Which solvable potential comes closest to a regularized Yukawa well?

In the continuum in three dimensions, H = −∇² + V(r) (ħ = 1, mass ½), with V(r) = −5(e^(−r) − e^(−3r))/r. With n radial nodes, bound the level (n = 0, ℓ = 0) by pointwise comparison with solvable potentials. Errors, in brackets, are relative to the binding energy.

Bounds are rounded outwards (lower ones down, upper ones up). Errors and the gap come from the printed numbers.

Let U be V plus the centrifugal term. If U − W ≥ c everywhere, min–max puts each level above c plus W's level, and U − W ≤ c puts it below. Each c is proved in interval arithmetic, for rounded parameters. Only some of the forms tried are listed. On each side the last is the best, leaving aside any that barely improves on a simpler one. Errors are measured from the middle of the node count's interval.

For n = 0, ℓ = 0, U = −5(e^(−r) − e^(−3r))/r, and a validated node count gives −0.4347 < E < −0.4346.
- The Pöschl–Teller form, W = α²s(s − 1)/sinh²(αr) − α²b(b + 1) sech²(αr), has the level −α²(b − s − 2n)² if b > s + 2n. With α = 1.3, s = 0.9 and b = 1.29: W = −0.1521/sinh²(1.3r) − 4.992429 sech²(1.3r) and U − W ≥ −0.3169, tightest at r ≈ 0.31 and 1.4. Adding −(1.3·0.39)² ≈ −0.2570 gives E ≥ −0.574 (32%).
- Pöschl–Teller, with α = 1.1, s = 1 and b = 1.48: W = −4.441184 sech²(1.1r) and U − W ≤ 0.0096, tightest at r ≈ 0.93 and ∞. Adding −(1.1·0.48)² ≈ −0.2788 gives E ≤ −0.269 (38%).
- The Kratzer form, W = s(s − 1)/r² − b/r, has the level −b²/(2n + 2s)². With s = 1.24 and b = 3.01: W = 0.2976/r² − 3.01/r and U − W ≤ 1.1711, tightest at r ≈ 0.27 and 1.4. Adding −(3.01/2.48)² ≈ −1.47309 gives E ≤ −0.301 (31%).
- The Eckart form, W = s(s − 1)α²/sinh²(αr) − bα coth(αr), has the level −b²/(2n + 2s)² − α²(n + s)² if b > 2α(n + s)². With α = 0.6, s = 1.37 and b = 4: W = 0.182484/sinh²(0.6r) − 2.4 coth(0.6r) and U − W ≤ 2.4728, tightest at r ≈ 0.39 and 1.7. Adding −(4/2.74)² − 0.822² ≈ −2.8069 gives E ≤ −0.334 (23%).
The gap is 55%. This is how far the two best curves lie from U:
r | 0.3 | 0.67 | 1.3 | 2.4 | 3.9
probability inside r | 2% | 15% | 49% | 86% | 98%
Pöschl–Teller, below | 0.001 | 0.188 | 0.005 | 0.169 | 0.292
Eckart, above | 0.138 | 0.074 | 0.012 | 0.021 | 0.061